Exact dimer ground states of a spin-½ chain with two dimers per cell

Each cell n ∈ ℤ has spins aₙ, bₙ, cₙ and dₙ of length ½ (ħ = 1), in that order. With Tₙ = aₙ + bₙ and Uₙ = cₙ + dₙ,

H = D + λV, D = Σₙ [0.5 Tₙ² + Uₙ²], V = Σₙ [dₙ·Tₙ + dₙ·Uₙ₊₁].

Singlets on these dimers have energy 0. Bracket the range −λ₋ ≤ λ ≤ λ₊ in which no state is lower.

Bounds are rounded outwards (lower ones down, upper ones up), but values after ≈ are rounded to the nearest. Percentages come from the printed bounds.

If C is a spin, or a sum of spins, outside a dimer of total spin T, and has length at most ℓ, then −r T²/2 ≤ C·T ≤ ℓ T²/2, with r = 1 for ℓ = ½ and ℓ + 1 otherwise, the triplet being the worst case. H ≥ 0 as long as each dimer's term in D pays for its terms in λV.

For λ > 0, the terms of V, grouped by dimer, obey dₙ·Tₙ ≥ −Tₙ²/2 and dₙ₋₁·Uₙ ≥ −Uₙ²/2, so λ₊ ≥ 1. H is also the sum of the translates of

0.4 T₂² + 0.1 T₃² + 0.625 U₂² + 0.375 U₃² + λ[0.85 d₂·T₂ + 0.15 d₃·T₃ + 0.2 d₁·U₂ + 0.8 d₂·U₃],

which on d₁…d₃ first turns negative at |λ| = 1.5906 for total spin ½, 1.6571 for 3/2, 1.7660 for 5/2 and 2.0833 for 7/2 (and no sooner for any other), so λ₊ ≥ 1.59.

Any state with ⟨λV⟩ < 0 wins once |λ| > ⟨D⟩/|⟨V⟩|. Trial states that gained little or nothing are left out. As a product state that repeats every two cells, couple a₁ with b₁ to a singlet, so that ⟨a₁·b₁⟩ = −3/4; couple c₁ + c₂ (spin 1) with d₁ to total spin ½, pointing up, so that, for example, ⟨c₁·d₁⟩ = −1/2, ⟨cᶻ₁⟩ = 1/3 and ⟨dᶻ₁⟩ = −1/6; likewise a₂ + b₂ with d₂, pointing up. Per cell this has ⟨D⟩ = 13/9 and ⟨V⟩ = −3/4, so λ₊ ≤ 52/27 ≈ 1.9259. The best state of a finite run, with singlets elsewhere, gives λ₊ ≤ 1.7821 on c₁…d₂ (total spin 1) and 1.7458 on c₁…d₃ (1). Matrix-product states of bond dimension χ give λ₊ ≤ 1.14737/0.66315 ≤ 1.7302 (χ = 8). The shares printed above for d₁…d₃ are rounded, so its optimized bound below is higher. Sharing each term among its copies in a cluster, equally or optimally, gives these lower bounds on λ₊:

best cluster tried of each length | equal shares | optimized | short of 1.7302 by | time
d₁…d₂ | 1.402 | 1.402 | 19% | 0.02 s
c₁…d₂ | 1.273 | 1.408 | 19% | 0.03 s
b₁…d₂ | 1.273 | 1.408 | 19% | 0.03 s
a₁…d₂ | 1.380 | 1.578 | 8.8% | 0.05 s
d₁…d₃ | 1.402 | 1.593 | 7.9% | 0.05 s
c₁…d₃ | 1.388 | 1.609 | 7.0% | 0.1 s
b₁…d₃ | 1.388 | 1.609 | 7.0% | 0.4 s
a₁…d₃ | 1.466 | 1.6629 | 3.9% | 3 s

So 1.6629 ≤ λ₊ ≤ 1.7302. The lower bound comes from the row a₁…d₃, and the upper from the state with χ = 8, by separate certificates that are not printed.

For λ < 0, the terms of −V, grouped by dimer, obey −dₙ·Tₙ ≥ −(1/2) Tₙ²/2 and −dₙ₋₁·Uₙ ≥ −(1/2) Uₙ²/2, so λ₋ ≥ 2. H is also the sum of the translates of

0.5 T₂² + U₂² + λ[d₂·T₂ + d₁·U₂],

which on d₁…d₂ first turns negative at |λ| = 3.2965 for total spin ½, 2.4853 for 3/2 and 3.0000 for 5/2, so λ₋ ≥ 2.485.

As a product state that repeats every cell, point a₁, b₁, c₁, d₁ up. Per cell this has ⟨D⟩ = 3 and ⟨V⟩ = 1, so λ₋ ≤ 3. Finite runs give λ₋ ≤ 2.7460 on c₁…d₂ (total spin 1) and 2.6631 on c₁…d₃ (2). Matrix-product states give λ₋ ≤ 1.68739/0.63850 ≤ 2.6428 (χ = 4) and 1.59946/0.61665 ≤ 2.5938 (χ = 8). Clusters give these lower bounds on λ₋:

best cluster tried of each length | equal shares | optimized | short of 2.5938 by | time
d₁…d₂ | 2.485 | 2.485 | 4.2% | 0.02 s
c₁…d₂ | 2.220 | 2.4899 | 4.0% | 0.03 s
b₁…d₂ | 2.220 | 2.4899 | 4.0% | 0.03 s
a₁…d₂ | 2.318 | 2.516 | 3.0% | 0.05 s
d₁…d₃ | 2.485 | 2.537 | 2.2% | 0.08 s
c₁…d₃ | 2.322 | 2.540 | 2.1% | 0.2 s
b₁…d₃ | 2.322 | 2.540 | 2.1% | 0.7 s
a₁…d₃ | 2.417 | 2.551 | 1.7% | 3 s

So 2.551 ≤ λ₋ ≤ 2.5938. The lower bound comes from the row a₁…d₃, and the upper from the state with χ = 8, by separate certificates that are not printed.